Lower bounds from smaller clusters, for a biexciton with hole masses 3 and 1 and electron masses 3 and 1 in a plane

Four point charges move in a continuous plane, with H = Σ pᵢ²/2mᵢ + Σᵢ<ⱼ qᵢqⱼ/rᵢⱼ and ħ = 1. Particles 1 to 4 have charges +1, −1, +1, −1 and masses 3, 3, 1, 1. E is the bottom of the spectrum, at zero total momentum. Labels such as 12 name groups of particles. Bound E by splitting H.

Bounds are rounded outwards (lower ones down, upper ones up). Gaps, and percentages of them, come from the printed numbers.

If H is split into pieces, E is at least the sum of their ground energies. An attraction −g/r with kinetic energy νk²/2, where the momentum k is conjugate to the separation, has the ground energy −2g²/ν. An isolated pair has ν = 1/mᵢ + 1/mⱼ:
attracting pairs | g | ν | energy alone
12 | 1 | 2/3 | −3
14, 23 | 1 | 4/3 | −1.5
34 | 1 | 2 | −1

Drop the repulsions (13, 24) and divide each particle's kinetic energy equally among its attractions. Rounded down, the pairs get ν₁₂ = 1/3; ν₁₄ = ν₂₃ = 2/3; ν₃₄ = 1, so E ≥ −2[1/(1/3) + 2 × 1/(2/3) + 1/1] = −14.000. Better, particle 1 gives all to 12; 2 gives all to 12; 3 gives 0.67 to 23 and 0.33 to 34; 4 gives 0.67 to 14 and 0.33 to 34. Then ν₁₂ = 2/3; ν₁₄ = ν₂₃ = 0.67; ν₃₄ = 0.66, and E ≥ −2[1/(2/3) + 2 × 1/0.67 + 1/0.66] ≥ −12.001.

At zero total momentum p₁ can be eliminated, and any combination Σcₙpₙ with cⱼ − cᵢ = 1 (and c₁ = 0) is conjugate to the separation of i and j. A semidefinite program picks
k₁₂ = p₂ + 0.61p₃ + 0.39p₄, ν₁₂ = 0.612
k₁₄ = 0.16p₂ + 0.34p₃ + p₄, ν₁₄ = 0.957
k₂₃ = −0.16p₂ + 0.84p₃ + 0.18p₄, ν₂₃ = 0.957
k₃₄ = −0.06p₂ − 0.53p₃ + 0.47p₄, ν₃₄ = 1.136
To three decimals, Σνk² is 0.665p₂² + 1.333p₃² + 1.332p₄² + 0.666p₂·p₃ + 0.664p₂·p₄ + 0.665p₃·p₄, and twice the kinetic energy is 0.667p₂² + 1.333p₃² + 1.333p₄² + 0.667p₂·p₃ + 0.667p₂·p₄ + 0.667p₃·p₄. Unrounded, the latter minus the former is positive semidefinite. So E ≥ −2[1/0.612 + 2 × 1/0.957 + 1/1.136] ≥ −9.209.

A triple can also keep part of a repulsion. Each takes a positive part of the kinetic form, which fixes its three ν (rounded here, with their shares of the isolated values; the rest of each is spent in triples that lack that pair). Its energy is at least inf (hφ)/φ for its Hamiltonian h and any φ > 0 (Barta). Here log φ is a polynomial of 255 terms in compactified distances, and Bernstein expansions verify the infimum. With optimized shares:
124 (and likewise 123): potential −0.5/r₁₂ − 0.82/r₁₄ + 0.79/r₂₄, with ν₁₂ = 0.3305 (50%), ν₁₄ = 0.8245 (62%), ν₂₄ = 0.3645 (27%). Its pair 14 alone would have −1.631, and the triple is above −1.6574.
234 (and likewise 134): potential −0.18/r₂₃ − 0.5/r₃₄ + 0.21/r₂₄, with ν₂₃ = 0.3423 (26%), ν₃₄ = 0.8650 (43%), ν₂₄ = 0.1487 (11%). Its pair 34 alone would have −0.5780, and the triple is above −0.6056.
So E ≥ −2 × 1.6574 − 2 × 0.6056 ≥ −4.526.

From above, 200 correlated Gaussians give E ≤ −4.053, in ball arithmetic. Relative to that energy:
pieces | E ≥ | gap | seconds
pairs, equal shares | −14.000 | 245% | –
pairs, tuned shares | −12.001 | 196% | –
pairs, mixed momenta | −9.209 | 127% | 0.02
triples | −4.526 | 12% | 130
Thus −4.526 ≤ E ≤ −4.053, from the row for triples. Triples close 91% of the gap that pairs leave.

The rest is uncertified. The triples' own trial energies add up to −4.449, so up to about 16% of their gap comes from bounding them, and the rest from the splitting. With the repulsions dropped, the best triples would give about −8.89. In the Gaussian state the repulsion is 2.04 (13, 24), or 40% of the pairs' gap of 5.156. Each triple's mean in that state exceeds its bound. The last column is the loss, relative to |E|, of the best splitting without that triple and its copies.
triple | mean | excess, over all copies | loss without it
124 (×2) | −1.5043 | 0.3062 | 45%
234 (×2) | −0.5226 | 0.1660 | 12%

The relaxations' optimal ⟨1/r⟩, beside the Gaussian state's:
pairs | coupling | pairs' optimum | triples' optimum | Gaussians
12 | −1 | 6.54 | 5.0 | 5.67
13, 24 | +1 | dropped | 1.2 | 1.02
14, 23 | −1 | 4.18 | 2.1 | 1.25
34 | −1 | 3.52 | 2.1 | 1.96